Young-diagram inequalities for an SU(3) strip with four sites, one triangle and two pendant sites per cell

For each n ∈ ℤ, the sites aₙ, bₙ, cₙ and dₙ have three states (colours), P swaps two sites, and

H = Σₙ [P(aₙ, bₙ) + P(aₙ, cₙ) + P(cₙ, aₙ₊₁) + P(aₙ, aₙ₊₁) + P(cₙ, dₙ)].

Bound the ground-state energy per cell, e, in exact rationals.

Bounds and percentage ranges are rounded outwards (lower ends down, upper ends up), but values after ≈ are rounded to the nearest. The gap and percentages come from the printed bounds.

Averaged over n, let x = ⟨P(aₙ, bₙ)⟩, y = ⟨P(aₙ, cₙ) + P(cₙ, aₙ₊₁)⟩/2, z = ⟨P(aₙ, aₙ₊₁)⟩ and u = ⟨P(cₙ, dₙ)⟩, so that e = x + 2y + z + u. A block here is two groups of sites, with one coupling inside each and one between them. The sum P(A) of all swaps in a group equals Σ(column − row) over the boxes of its Young diagram, which has at most three rows and is written by row lengths. The swaps across are P(A; B) = P(A ∪ B) − P(A) − P(B), and α⊗β → γ gives the diagrams of A, B and A ∪ B. A block's lowest level, averaged over its images under the lattice's symmetries, is a linear inequality on the means, and a linear program combines these.

Single bonds give x ≥ −1, y ≥ −1, z ≥ −1 and u ≥ −1, so e ≥ −1 − 2 − 1 − 1 = −5. Such blocks of three gain nothing in x, y, z and u alone.

Blocks of four sites:
- P(b₁, c₁, a₂; a₁) is least for [21]⊗[1] → [211], at −2 − 0 = −2, so x + y + z ≥ −2 (the last optimum had −3).
- P(a₁, d₁, a₂; c₁) is least for [21]⊗[1] → [211], at −2 − 0 = −2, so 2y + u ≥ −2 (was −3).
Then e = (x + y + z) + (1/2)(2y + u) + (1/2)u ≥ −2 − 1 − 1/2 = −7/2 = −3.5. An optimal point is x = −1, y = −1/2, z = −1/2, u = −1.

Blocks of five sites:
- P(a₁, c₁, b₂, c₂; a₂) is least for [22]⊗[1] → [221], at −2 − 0 = −2, tied with [31]⊗[1] → [311], so x + 2y + z ≥ −2 (was −5/2).
Then e = (x + 2y + z) + u ≥ −2 − 1 = −3. An optimal point is x = −1/2, y = −1/2, z = −1/2, u = −1. Such blocks of six gain nothing in x, y, z and u alone.

Bring in the uncoupled p = ⟨P(bₙ, cₙ) + P(cₙ, bₙ₊₁)⟩/2 and q = ⟨P(aₙ, dₙ) + P(dₙ, aₙ₊₁)⟩/2, which must cancel in the end:
- P(a₁, c₁, b₂, c₂, a₃; a₂) is least for [32]⊗[1] → [321], at 0 − 2 = −2, tied with [41]⊗[1] → [411], so x + 2y + 2z ≥ −2 (was −5/2).
- 2P(b₁, d₁, a₂; a₁, c₁) + P(a₁, c₁) is least for [21]⊗[2] → [221], at 2(−2 − 0 − 1) + 1 = −5, tied with [3]⊗[11] → [311], so 2x + 3y + 2z + 2u + 2p + 2q ≥ −5.
- 2P(b₁, c₁; a₁) − P(b₁, c₁) is least for [11]⊗[1] → [111], at 2(−3 + 1) − (−1) = −3, tied with [2]⊗[1] → [21], so 2x + 2y − p ≥ −3.
- P(a₁, c₁, d₁, a₂) is least in [211], at −1 − 2 + 1 = −2, so 2y + z + u + 2q ≥ −2.
- 2P(d₁, a₂; c₁) − P(d₁, a₂) is least for [11]⊗[1] → [111], at 2(−3 + 1) − (−1) = −3, tied with [2]⊗[1] → [21], so 2y + 2u − q ≥ −3.
Then e = (23/59)(x + 2y + 2z) + (6/59)(2x + 3y + 2z + 2u + 2p + 2q) + (12/59)(2x + 2y − p) + (1/59)(2y + z + u + 2q) + (14/59)(2y + 2u − q) + (18/59)u ≥ −46/59 − 30/59 − 36/59 − 2/59 − 42/59 − 18/59 = −174/59 ≈ −2.9492. An optimal point is x = −54/59, y = −29/59, z = −3/59, u = −1, p = 11/59, q = 1/59.

Bring in the uncoupled r = ⟨P(bₙ, dₙ) + P(dₙ, bₙ₊₁)⟩/2 and t = ⟨P(aₙ, bₙ₊₁) + P(bₙ, aₙ₊₁)⟩/2, which must cancel in the end:
- 3P(b₁, d₁, a₂; a₁, c₁) + P(b₁, d₁, a₂) + 3P(a₁, c₁) is least for [21]⊗[11] → [221], at 3(−2 − 0 + 1) + 0 + 3×(−1) = −6, tied with [21]⊗[2] → [221] and [3]⊗[11] → [311], so 3x + 6y + 3z + 3u + 3p + 4q + r + t ≥ −6.
- −3P(c₁, d₁, a₂; b₁) + P(c₁, d₁, a₂) is least for [111]⊗[1] → [211], at −3(−2 + 3) + (−3) = −6, tied with [21]⊗[1] → [31] and [3]⊗[1] → [4], so y + u − 3p + q − 3r − 3t ≥ −6.
Then e = (5/32)x + (13/32)(x + 2y + 2z) + (1/16)(3x + 6y + 3z + 3u + 3p + 4q + r + t) + (1/8)(2x + 2y − p) + (1/48)(y + u − 3p + q − 3r − 3t) + (13/48)(2y + 2u − q) + (1/4)u ≥ −5/32 − 13/16 − 3/8 − 3/8 − 1/8 − 13/16 − 1/4 = −93/32 ≈ −2.9063. An optimal point is x = −1, y = −13/32, z = −3/32, u = −1, p = 3/16, q = 3/16, r = 13/16, t = 19/32.

All two-group blocks of up to six among nine consecutive sites (ordered a₁, b₁, c₁, d₁, a₂, …), with 22 unknowns, give e ≥ −2.9044 from 10 inequalities, a separate certificate that is not printed. The uncoupled p, q, r and t were picked with hindsight, by trying subsets of the means in this program's certificate.

From above, take products of antisymmetrized blocks. A swap is −1 inside one, and between blocks its mean is the chance of equal colours. Periods of 1, 2 and 3 cells were searched.
- Single sites, repeated every two cells: give colour 1 to a₁, d₁, b₂, d₂, colour 2 to b₁, c₁, c₂ and colour 3 to a₂. Then x = 0, y = 0, z = 0 and u = 0, so e ≤ 0.
- Pairs, repeated every two cells: antisymmetrize a₁b₁ in colours {1, 2}, c₁d₁ in colours {1, 3}, a₂b₂ in colours {2, 3} and c₂d₂ in colours {1, 3}. Then x = −1, y = 1/4, z = 1/4 and u = −1, so e ≤ −5/4 = −1.25.
- Up to three sites: nothing lower was found.

Numerically, weighted clusters of 9 sites certify e ≥ −2.325 (0.8 s for the best cluster tried), and a matrix-product state of bond dimension 32 certifies e ≤ −2.139 (2 s). The gap between the rational bounds −2.9044 (from all two-group blocks) and −5/4 is 1.65, about 43% of the best upper bound's depth below the infinite-temperature energy of 5/3. By the numerical bounds, the rational lower bound's own error is 35 to 47% of that gap.

The matrix-product state has x = −0.6050, y = −0.3574, z = −0.0736, u = −0.7458, p = 0.2117, q = 0.3301, r = 0.3900 and t = 0.5609 (uncertified). Its excess over −93/32 is the sum of each inequality's slack times its multiplier:

inequality | slack | multiplier | product
x ≥ −1 | 0.3950 | 5/32 | 0.0617
x + 2y + 2z ≥ −2 | 0.5330 | 13/32 | 0.2165
3x + 6y + 3z + 3u + 3p + 4q + r + t ≥ −6 | 2.4888 | 1/16 | 0.1556
2x + 2y − p ≥ −3 | 0.8635 | 1/8 | 0.1079
y + u − 3p + q − 3r − 3t ≥ −6 | 1.7391 | 1/48 | 0.0362
2y + 2u − q ≥ −3 | 0.4635 | 13/48 | 0.1255
u ≥ −1 | 0.2542 | 1/4 | 0.0636

These products, from the rounded means, add up to 0.7670.